The sixth heavy-hole miniband of a GaAs/AlGaAs superlattice with ten layers in 21.8 nm

At zero in-plane momentum, a heavy hole's envelope u(z) has H = −(d/dz) p (d/dz) + V, with p = (38.1/m) meV nm² for a relative mass m. These model layers repeat without end:

layer | material | d (nm) | V (meV) | m
1 | Al0.3Ga0.7As | 0.5 | 150 | 0.38
2 | GaAs | 2.5 | 0 | 0.35
3 | Al0.3Ga0.7As | 1.5 | 150 | 0.38
4 | GaAs | 4 | 0 | 0.35
5 | Al0.3Ga0.7As | 1.5 | 150 | 0.38
6 | GaAs | 3.5 | 0 | 0.35
7 | Al0.3Ga0.7As | 0.5 | 150 | 0.38
8 | GaAs | 3.5 | 0 | 0.35
9 | Al0.3Ga0.7As | 0.8 | 150 | 0.38
10 | GaAs | 3.5 | 0 | 0.35

Enclose miniband 6 for all Bloch vectors, in meV.

All bounds are rounded outwards (lower ones down, upper ones up). Widths, gaps and percentages come from the printed bounds.

A free (Neumann) cut lets u jump, so it can only lower the levels. A hard (Dirichlet) one forces u = 0, and can only raise them. Neither leaves any dependence on the Bloch vector. Cutting all ten interfaces leaves boxes with levels V + p(jπ/d)², from j = 0 if free and j = 1 if hard. Here p ≈ 100.26, 108.857, 100.26, 108.857, 100.26, 108.857, 100.26, 108.857, 100.26, 108.857 and pπ²/d² ≈ 3958, 172, 440, 67.1, 440, 87.7, 3958, 87.7, 1546, 87.7. Rounded outwards, the free levels start 0, 0, 0, 0, 0, 67, 87 and the hard ones 68, 88, 88, 88, 172, 269, 351.

Cutting through the middles of layers 1, 3, 5, 7 and 9 leaves five wells.

between layers | lowest free levels ≥ | lowest hard levels ≤
1 and 3 | 31.7, 161.9 | 92.4, 366.8
3 and 5 | 25.4, 98.3, 213.4 | 38.4, 153.0, 341.7
5 and 7 | 22.0, 108.5 | 55.3, 220.4
7 and 9 | 18.6, 103.7 | 62.0, 248.0
9 and 1 | 18.6, 103.7 | 62.0, 248.0

Sorted, these put miniband 6 in [98.3, 153.0] and miniband 7 above 103.7, which doesn't separate them.

Each level is certified by a count. A layer's solution with end values u and w gives ⟨H − E⟩ = a(u² + w²) − 2buw, where q = √(|E − V|/p), a = pq cot qd and b = pq/sin qd (hyperbolic if E < V). Adding these forms gives an exact Schur complement, a cyclic matrix in which neighbouring interfaces couple by −b (the last by +b if u is antiperiodic). So the levels below E number Σ ⌊qd/π⌋, over layers with E > V, plus that matrix's negative pivots (Wittrick–Williams).

By Floquet theory the bottom of miniband 6 is the sixth antiperiodic level. At E = 107.9, with p and q unrounded in the later columns:

layer | E − V | q | qd | a | b
1 | −42.1 | 0.6480 | 0.324 | 207.49 | 197.06
2 | 107.9 | 0.9956 | 2.489 | −141.79 | 178.47
3 | −42.1 | 0.6480 | 0.972 | 86.68 | 57.37
4 | 107.9 | 0.9956 | 3.982 | 96.99 | −145.44
5 | −42.1 | 0.6480 | 0.972 | 86.68 | 57.37
6 | 107.9 | 0.9956 | 3.485 | 303.49 | −322.26
7 | −42.1 | 0.6480 | 0.324 | 207.49 | 197.06
8 | 107.9 | 0.9956 | 3.485 | 303.49 | −322.26
9 | −42.1 | 0.6480 | 0.518 | 136.36 | 119.89
10 | 107.9 | 0.9956 | 3.485 | 303.49 | −322.26

From the interface before layer 1, the diagonal is 510.98, 65.70, −55.11, 183.67, 183.67, 390.17, 510.98, 510.98, 439.85, 439.85 and the corner entry −322.26. These rounded entries have pivots 511, −10.3, 3038, 183, 67.8, 342, 207, 323, 119, 1.9, of the same signs as the exact ones, so the count is 4 + 1 = 5 and the bottom is above 107.9.

The top of miniband 6 is the sixth periodic level. At E = 114.8:

layer | E − V | q | qd | a | b
1 | −35.2 | 0.5925 | 0.296 | 206.359 | 197.623
2 | 114.8 | 1.0269 | 2.567 | −172.783 | 205.793
3 | −35.2 | 0.5925 | 0.889 | 83.580 | 58.791
4 | 114.8 | 1.0269 | 4.108 | 77.245 | −135.881
5 | −35.2 | 0.5925 | 0.889 | 83.580 | 58.791
6 | 114.8 | 1.0269 | 3.594 | 229.849 | −255.592
7 | −35.2 | 0.5925 | 0.296 | 206.359 | 197.623
8 | 114.8 | 1.0269 | 3.594 | 229.849 | −255.592
9 | −35.2 | 0.5925 | 0.474 | 134.578 | 120.756
10 | 114.8 | 1.0269 | 3.594 | 229.849 | −255.592

From the interface before layer 1, the diagonal is 436.208, 33.576, −89.203, 160.825, 160.825, 313.429, 436.208, 436.208, 364.427, 364.427 and the corner entry 255.592. These rounded entries have pivots 436, −56.0, 668, 156, 42.2, 232, 154, 183, 6.8, −35.3, of the same signs as the exact ones, so the count is 4 + 2 = 6 and the top is below 114.8.

Bisecting on the same count gives the levels for each choice of cut:

cut at | bottom ≥ | top ≤ | excess over the last row's width | time
every interface | 67 | 269 | 2893% | –
every barrier | 98.3 | 153.0 | 710% | 1.3 s
middle of layer 1 only | 105.95 | 114.89 | 32% | 0.2 s on average
middle of layer 2 only | 69.9 | 121.0 | 657% | –
middle of layer 3 only | 104.2 | 116.1 | 76% | –
middle of layer 4 only | 66.8 | 118.0 | 659% | –
middle of layer 5 only | 107.1 | 121.5 | 113% | –
middle of layer 6 only | 67.5 | 115.3 | 608% | –
middle of layer 7 only | 107.5 | 118.1 | 57% | –
middle of layer 8 only | 67.8 | 120.8 | 685% | –
middle of layer 9 only | 106.65 | 115.55 | 32% | –
middle of layer 10 only | 73.2 | 120.7 | 604% | –
no cut | 107.97 | 114.72 | – | 0.2 s

The free cut in layer 3 loses about 3.8 at the bottom. Adding γu² just after it and subtracting γu² just before it changes nothing in the uncut crystal, but makes the bound 107.00 at γ = 25, 107.97 at γ = 50 and 100.72 at γ = 100 meV nm. These γ are chosen from the uncut crystal's edge state, as about half, once and twice its p(du/dz)/u ≈ 50.4 there.

With no cut, the bottom is also at most 107.98 and the top at least 114.71, so the width lies in [6.73, 6.75]. Miniband 5 ends in [66.24, 66.25], so the gap below lies in [41.72, 41.74]. Miniband 7 starts in [121.56, 121.57], so the gap above lies in [6.84, 6.86].